The three lowest ³P° levels of O⁶⁺, with all forces screened at κ = 0.015

Two electrons move in continuous space around a fixed nucleus of charge 8. In atomic units,
H = p₁²/2 + p₂²/2 − 8exp(−0.015r₁)/r₁ − 8exp(−0.015r₂)/r₂ + exp(−0.015r₁₂)/r₁₂.
The ³P° sector has L = 1, odd parity and antisymmetry in the positions of 1 and 2. Its continuum starts at E∞, the screened 1s energy of O⁷⁺. Enclose its lowest levels E₁ ≤ E₂ ≤ E₃, relative to the binding energies Bₖ = E∞ − Eₖ, taking the bound on E₄ from a homotopy.

Bounds and the final ranges are rounded outwards (lower ends down, upper ends up), but Ritz values along the path to the nearest. Gaps, shortfalls and margins come from the printed numbers, unless stated otherwise.

The start. Dropping exp(−0.015r₁₂)/r₁₂ leaves H(0), two electrons in −8exp(−0.015r)/r. Counting nodes in interval arithmetic gives −31.88016854 ≤ E∞ ≤ −31.88016853. Every other orbital lies above −7.9, and twice that exceeds E∞, so below E∞ one electron stays in 1s. Screening raises a level by between 0 and 0.12:
orbital | Coulomb | screened ≥ | Coulomb + 0.12
2p | −8.0000 | −7.8807 | −7.8800
3p | −3.5556 | −3.4371 | −3.4356
4p | −2.0000 | −1.8827 | −1.8800
5p | −1.2800 | −1.1641 | −1.1600
6p | −0.8889 | −0.7748 | −0.7689
7p | −0.6531 | −0.5409 | −0.5331
8p | −0.5000 | −0.3902 | −0.3800
9p | −0.3951 | −0.2877 | −0.2751
Adding E∞, the lowest ³P° levels of H(0) are at least −39.761 (1s2p), −35.318 (1s3p), −33.763 (1s4p), −33.045 (1s5p), −32.655 (1s6p), −32.422 (1s7p), −32.271 (1s8p) and −32.168 (1s9p).

The homotopy. H(t) = H(0) + t exp(−0.015r₁₂)/r₁₂ increases with t, so a lower bound on a level holds for all later t. Each step picks a t at which level j is still under the known bound ρ on level j + 1, and bounds level j by Temple's inequality, Eⱼ ≥ ⟨H⟩ − σ²/(ρ − ⟨H⟩), for a function of 156 terms with variance σ². It starts from H(0)'s level 6, and rounds each bound down:
t | known | ⟨H(t)⟩ | σ² | new
1 | E₆ ≥ −32.422 | −32.4665 | 1.36e-5 | E₅ ≥ −32.467
1 | E₅ ≥ −32.467 | −32.7648 | 9.37e-4 | E₄ ≥ −32.768
So the index falls from 6 to 4, and that level's Ritz value at t = 1 is −32.768.

The lowest Ritz values along the path, in the homotopy's space of 156 terms:
t | E₁ | E₂ | E₃ | E₄ | E₅
0 | −39.761 | −35.317 | −33.763 | −33.044 | −32.655
0.25 | −39.318 | −35.115 | −33.649 | −32.972 | −32.605
0.5 | −38.884 | −34.918 | −33.538 | −32.902 | −32.558
0.75 | −38.460 | −34.726 | −33.430 | −32.834 | −32.511
1 | −38.045 | −34.540 | −33.326 | −32.768 | −32.466

Temple and Lehmann. Take the bound on E₄ as ρ = −32.768. No level lies between E₃ and ρ, so (H − E₃)(H + 32.768) ≥ 0. Any ψ with ⟨H⟩ < −32.768 and variance σ² then gives E₃ ≥ ⟨H⟩ − σ²/(−32.768 − ⟨H⟩). Temple's bound uses the third Rayleigh–Ritz function, and Lehmann's the function that maximizes the right-hand side, among
ψ = [w₂P(Ω) + w₁P(Ω − 2)] exp(−8r₁ − 2.3r₂) + w₂P(Ω − 2) exp(−12r₁ − 12r₂) − (1 ↔ 2),
where wⱼ = xⱼ + iyⱼ, and each P(n) is any polynomial of degree n in r₁, r₂, r₁₂ (absent for n < 0). The table gives the Ritz upper bound, that function's variance, the two lower bounds, and the gap from Lehmann to Ritz.
Ω | terms | Ritz | σ² | Temple | Lehmann | gap/B₃ | seconds
1 | 4 | −3.9 | 498 | – | – | – | 0.04
2 | 12 | −32.94 | 4.31 | −58 | −34.6 | 1.1 | 0.2
3 | 28 | −33.289 | 0.779 | −34.8 | −33.43 | 0.098 | 0.3
4 | 55 | −33.3232 | 0.0970 | −33.50 | −33.3305 | 0.0050 | 0.6
5 | 96 | −33.32596 | 0.00833 | −33.341 | −33.32658 | 4.3e-4 | 1
6 | 154 | −33.326123 | 5.10e-4 | −33.32704 | −33.326172 | 3.4e-5 | 3
Up to Ω = 1 the Ritz value exceeds −32.768, so no lower bound is given. Interval arithmetic certifies −33.326172 ≤ E₃ ≤ −33.326123, and the upper bound gives the scale B₃ ≈ 1.446.

A certificate of 10 terms:
ψ = (1 − 1.08r₂ + 0.0848r₁₂ − 0.817r₂² − 0.0646r₁₂² + 0.563r₂³ + 0.0201r₂r₁₂²) w₂ exp(−8r₁ − 2.3r₂) + (−0.00834) w₁ exp(−8r₁ − 2.3r₂) + (1.09r₂ + 1.25r₁) w₂ exp(−12r₁ − 12r₂) − (1 ↔ 2)
has ⟨H⟩ ≈ −33.266 and σ² ≈ 0.101. Subtracting 0.101/0.498 gives E₃ ≥ −33.47, which is 0.10 B₃ short of the upper bound. Refitting without each term in turn, with unrounded coefficients, multiplies the shortfall by 4.6, 2.1, 1.4, 2.6, 1.3, 8.7, 1.2, 1.1, 1.2, 1.3.

Uncertified moments of three trial functions for E₃, where a cusp is the mean logarithmic slope of ψ at contact:
function | Ritz, Ω = 2 | Lehmann, Ω = 2 (mostly level 2) | Ritz, Ω = 6
⟨r₁⟩ = ⟨r₂⟩ | 1.158 | 0.9600 | 1.719
⟨r₁₂⟩ | 2.147 | 1.749 | 3.258
⟨1/r₁₂⟩ | 0.8010 | 0.7577 | 0.4252
cusp in r₁ (Kato's value: −8) | −7.953 | −8.000 | −8.000

Level 2. The lower bound on E₃, rounded down, now serves as ρ = −33.33, with
ψ = [w₂P(Ω) + w₁P(Ω − 2)] exp(−8r₁ − 3r₂) + w₂P(Ω − 2) exp(−12r₁ − 12r₂) − (1 ↔ 2).
Ω | terms | Ritz | σ² | Temple | Lehmann | gap/B₂ | seconds
1 | 4 | −34.18 | 2.19 | −36.8 | −36.7 | 0.95 | 0.04
2 | 12 | −34.514 | 0.604 | −35.03 | −34.607 | 0.035 | 0.2
3 | 28 | −34.5389 | 0.0476 | −34.579 | −34.5442 | 0.0020 | 0.3
4 | 55 | −34.54002 | 0.00360 | −34.5430 | −34.54080 | 2.9e-4 | 0.5
5 | 96 | −34.540061 | 2.32e-4 | −34.54026 | −34.540148 | 3.3e-5 | 1
6 | 154 | −34.5400628 | 2.05e-5 | −34.540080 | −34.5400728 | 3.8e-6 | 3
At Ω = 2, by the unrounded values, Lehmann gives up about 0.020 in ⟨H⟩ to cut σ² from 0.604 to 0.130. So −34.5400728 ≤ E₂ ≤ −34.5400628, and the upper bound gives the scale B₂ ≈ 2.660.

A certificate of 9 terms:
ψ = (1 − 0.94r₂ + 0.12r₁₂ − 0.044r₁r₂ + 0.053r₁r₁₂ − 0.093r₁₂² − 0.46r₂³ − 0.0061r₁r₂r₁₂ + 0.027r₂r₁₂²) w₂ exp(−8r₁ − 3r₂) − (1 ↔ 2)
has ⟨H⟩ ≈ −34.5373 and σ² ≈ 0.0242. Subtracting 0.0242/1.2073 gives E₂ ≥ −34.558, which is 0.0067 B₂ short of the upper bound. Refitted without each term in turn, the shortfall grows by factors of 57, 21, 3.0, 1.1, 1.1, 1.9, 91, 1.0, 1.3.

What mattered for E₂. With the space at Ω = 5 restricted in one way at a time, the unrounded bounds lie this far from the unrounded Ritz value at Ω = 6, in units of B₂:
restriction | terms | Ritz above | Lehmann below
full space | 96 | 4.6e-7 | 3.2e-5
without exp(−12r₁ − 12r₂) | 76 | 2.0e-6 | 1.9e-4
no r₁₂ in P | 41 | 1.8e-4 | 0.010
even powers of r₁₂ in P | 60 | 2.9e-5 | 0.0048
P linear in r₁₂ | 68 | 2.8e-6 | 4.4e-4
P quadratic in r₁₂ | 84 | 5.4e-7 | 5.3e-5
only the factor w₂ | 76 | 5.2e-7 | 4.0e-5

Level 1. The lower bound on E₂, rounded down, now serves as ρ = −34.55, with
ψ = [w₂P(Ω) + w₁P(Ω − 2)] exp(−8r₁ − 4.5r₂) + w₂P(Ω − 2) exp(−12r₁ − 12r₂) − (1 ↔ 2).
Ω | terms | Ritz | σ² | Temple | Lehmann | gap/B₁ | seconds
0 | 1 | −37.6 | 4.45 | −39.1 | −39.1 | 0.24 | 0.03
1 | 4 | −38.020 | 0.580 | −38.19 | −38.094 | 0.012 | 0.04
2 | 12 | −38.0446 | 0.0418 | −38.057 | −38.0476 | 4.9e-4 | 0.2
3 | 28 | −38.04510 | 0.00403 | −38.0463 | −38.04566 | 9.1e-5 | 0.4
4 | 55 | −38.0451298 | 5.26e-4 | −38.04529 | −38.04525 | 1.9e-5 | 0.7
5 | 96 | −38.0451313 | 8.50e-5 | −38.045156 | −38.045150 | 3.0e-6 | 2
At Ω = 2, by the unrounded values, Lehmann gives up about 0.0015 in ⟨H⟩ to cut σ² from 0.0418 to 0.0157. So −38.045150 ≤ E₁ ≤ −38.0451313, and the upper bound gives the scale B₁ ≈ 6.165.

A certificate of 8 terms:
ψ = (1 + 0.52r₂ + 0.22r₁₂ + 0.71r₂² − 0.25r₁r₂ + 0.25r₁r₁₂ − 0.17r₁₂² + 0.048r₁₂³) w₂ exp(−8r₁ − 4.5r₂) − (1 ↔ 2)
has ⟨H⟩ ≈ −38.04337 and σ² ≈ 0.0138. Subtracting 0.0138/3.49337 gives E₁ ≥ −38.0474, which is 3.7e-4 B₁ short of the upper bound. Refitted without each term in turn, the shortfall grows by factors of 860, 24, 10, 18, 4.3, 4.5, 2.9, 1.5.

Where the slack in E₁ is. By quadrature, each range of the larger distance holds these shares of the Ritz function's probability and variance:
max(r₁, r₂) | probability at Ω = 4 | σ² at Ω = 2 | σ² at Ω = 4
below 0.06 | < 0.1% | 4.9% | 0.5%
0.06 to 0.2 | 1.0% | 45.4% | 16.5%
0.2 to 0.7 | 55.7% | 34.7% | 70.6%
0.7 to 2 | 43.1% | 14.0% | 11.8%
above 2 | 0.2% | 1.0% | 0.6%

What the starting level buys:
start at t = 0 | steps in t | E₄ ≥ | margin over E₃'s upper bound, in B₃
E₄ ≥ −33.045 | none | −33.045 | 0.19
E₅ ≥ −32.655 | 1 | −32.769 | 0.39
E₆ ≥ −32.422 | 1, 1 | −32.768 | 0.39
E₇ ≥ −32.271 | 1, 1, 1 | −32.768 | 0.39
E₈ ≥ −32.168 | 0.995, 1, 1, 1 | −32.768 | 0.39

What follows. One unit of energy is about 27.211 eV, and the approximate values come from the lower ends. The last 2 columns show how far each lower bound falls short of the best upper one, divided by that level's scale.
k | Bₖ | ≈ Bₖ in eV | H(0) | Lehmann
1 | 6.1649627 to 6.1649815 | 168 | 0.28 | 3.0e-6
2 | 2.6598942 to 2.6599043 | 72.4 | 0.29 | 3.8e-6
3 | 1.445954 to 1.446004 | 39.3 | 0.30 | 3.4e-5
The fourth ³P° level is bound by at most 0.89.